Proving the ground-state spin of a seven-site cluster with 12 bonds as a hopping varies

The seven sites have one orbital each, and the 12 bonds are 1–2–3–4–5–6, 1–4, 1–5, 2–5, 2–6, 2–7, 3–6 and 3–7. The Hamiltonian is H = −t Σ hᵢⱼ + U Σ nᵢ↑nᵢ↓, where hᵢⱼ = Σσ (c†ᵢσ cⱼσ + h.c.) hops along a bond. Here t = 1 and U = 8, so energies are in units of t.

Let H(λ) be this Hamiltonian with the hopping on 2–3 multiplied by λ. E(S) is the finite model's lowest energy with eight electrons and total spin S. Which spin is lowest at each point of 1.2 ≤ λ ≤ 2.4?

Lower bounds are rounded down, intervals where the spin is proved are rounded inwards, and those that contain a crossing outwards. Percentages come from the printed intervals.

Values on a grid prove nothing in between, but each E is a minimum of functions linear in λ, and so is concave. It therefore lies above the chord through any two lower bounds, between their points, and below the straight line ⟨H(λ)⟩ of any one trial state, whose slope is that state's hopping energy on the scaled bonds per unit λ. The lower bounds below come from verified Cholesky factorizations (the numbers of multiplets are 490 for S = 0 and 588 for S = 1; 1.0 s in all), and the lines from the lowest state at each point, rounded upwards.

λ | E(0) ≥ | line above E(0) | E(1) ≥ | line above E(1) | other spins ≥
1.2 | 3.0420 | 3.3021 − 0.2166λ | 3.3178 | 4.2947 − 0.814λ | 3.6272
1.76 | 2.7890 | 4.156 − 0.7766λ | 2.7920 | 4.6385 − 1.0491λ | 3.1178
1.8 | 2.7570 | 4.2455 − 0.8269λ | 2.7497 | 4.6649 − 1.0639λ | 3.0769
2 | 2.5701 | 4.6265 − 1.0281λ | 2.5296 | 4.8032 − 1.1367λ | 2.8635
2.4 | 2.1060 | 5.1519 − 1.2691λ | 2.0470 | 5.1041 − 1.2737λ | 2.3937

The lines above E(0) from λ = 1.2 and 1.76 meet at λ ≈ 1.5248, at a height of 2.9718. The nearest rival chord, under E(1), is at 3.0128 there and clears both ends too, so S = 0 on that whole interval. Between λ = 1.76 and 1.8, the chord under E(1) minus the line 4.156 − 0.7766λ above E(0) goes from 0.002816 to −0.00842, which gives S = 0 from 1.76 up to 1.7700. Between λ = 1.8 and 1.76, the chord under E(0) minus the line 4.6649 − 1.0639λ above E(1) goes from 0.00712 to −0.003436, which gives S = 1 from 1.8 down to 1.774. The points were chosen one at a time, each near the middle of a long stretch that was still open. Using every interval's chords and the lines from its two ends, they decide this much:

point added | proved | share of the range left open
1.2 and 2.4 | S = 0 on (1.2, 1.52); S = 1 on (2.29, 2.4) | 64%
2 | S = 0 on (1.2, 1.55); S = 1 on (1.93, 2.4) | 32%
1.8 | S = 0 on (1.2, 1.738); S = 1 on (1.788, 2.4) | 4.2%
1.76 | S = 0 on (1.2, 1.77); S = 1 on (1.7724, 2.4) | 0.20%

The singlet and the triplet cross somewhere in 1.7700 ≤ λ ≤ 1.7724. At λ = 1.76 their lines' slopes are −0.7766 and −1.0491, so raising λ favours the triplet.